Diffusion coefficient of an exclusion process with neighbour-dependent hopping

Each site of an infinite chain is empty (0) or holds a particle (1). Strings of adjacent sites change at these rates:
0100 ⇌ 0010: 2 both ways
0101 ⇌ 0011: 1 both ways
1100 ⇌ 1010: 1 both ways
1101 ⇌ 1011: 1 both ways
In equilibrium the sites are independent, and 0, 1 have probabilities 1/3, 2/3. Particles are conserved, so there is no gap: if nothing else is conserved, hydrodynamics predicts that a wave of small wave number k relaxes at the rate Dk². Bound the Green–Kubo coefficient D.

Bounds are rounded outwards (lower ones down, upper ones up). Percentages come from the printed bounds, and the one after “at least” is rounded down.

The density is 2/3, and the particle number's variance per site is χ = 2/9. By the Varadhan–Spohn formula, Dχ is the infimum of ΣPc(d + δG)². The sum is over the forward moves, of probability P, rate c and particle displacement d, and δG is the change in any weighted count G of local patterns. G = 0 gives Dχ ≤ (2/81)(2) + (4/81) + (4/81) + (8/81) = 20/81, so D ≤ 10/9.

Upper bounds. Let N count a pattern, with * for any site. Scaling one count optimally removes b²/A, where b = ΣPc·d·δG and A = ΣPc·δG². For G = N(1*11) − N(11*1), the flux Pc splits by (d, δG) as (1, −1): 320/6561, (1, 0): 908/6561, (1, 1): 320/6561, (1, 2): 8/729. The distinct gains from a pattern of up to 4 sites that contains no 0, alone or less its mirror image:
G | b | A | D ≤
N(1*11) | 8/729 | 8/81 | 1.106
N(1*11) − N(11*1) | 16/729 | 928/6561 | 1.096

Lower bounds. Take other reversible rates a, of either sign, on the same moves, such that forward minus backward rates in a window equal h(window less its last site) − h(window less its first). Then ΣPa·δG = 0 for every G, and Cauchy–Schwarz gives Dχ ≥ (ΣPad)²/Σ(Pa²/c).
With each rule padded to 4 sites, take a = 6 for 0100→0010, 5 for 0101→0011, 5 for 1100→1010, 4 for 1101→1011. Then h = 6[*1*] − [*11] + [1*1] − [11*], where brackets test a pattern. So Dχ ≥ (28/27)²/(364/81), and D ≥ 14/13.
With each rule padded to 6 sites, take a = 20 for 001000→000100, 18 for 001001→000101, 18 for 101000→100100, 16 for 101001→100101, 13 for 001010→000110, 14 for 001011→000111, 11 for 101010→100110, 12 for 101011→100111, 13 for 011000→010100, 11 for 011001→010101, 14 for 111000→110100, 12 for 111001→110101, 9 for 011010→010110, 10 for 011011→010111, 10 for 111010→110110, 11 for 111011→110111. Then h = 20[**1**] − 2[**1*1] − 7[**11*] + 3[**111] + 2[*1**1] + 5[*1*1*] − 3[*1*11] − 7[*11**] + 3[*111*] + 2[1**1*] − 2[1*1**] − 3[11*1*] + 3[111**]. So Dχ ≥ (8/3)²/(21472/729), and D ≥ 729/671.

Optimizing over all patterns, or all such rates, within a window:
sites | independent choices of a | D ≥ | D ≤ | seconds
2 | – | – | 1.112 | <0.01
3 | – | – | 1.112 | <0.01
4 | 2 | 1.076 | 1.0958 | <0.01
5 | – | – | 1.09477 | 0.01
6 | 4 | 1.0865 | 1.09452 | 0.05
7 | – | – | 1.09446 | 0.1
8 | 10 | 1.09348 | 1.09444 | 0.8
10 | 32 | 1.09414 | – | 1

So 1.09414 ≤ D ≤ 1.09444, a width of 0.027% of the upper bound. The uncorrelated estimate G = 0 is too high by at least 1.5%. With the same rates at other densities (a on 8 sites, G on 7):
density | bound from G = 0 | D ≥ | D ≤
2/11 | 1.670 | 1.660 | 1.662
2/5 | 1.360 | 1.337 | 1.340
6/7 | 1.021 | 1.015 | 1.016
18/19 | 1.003 | 1.001 | 1.003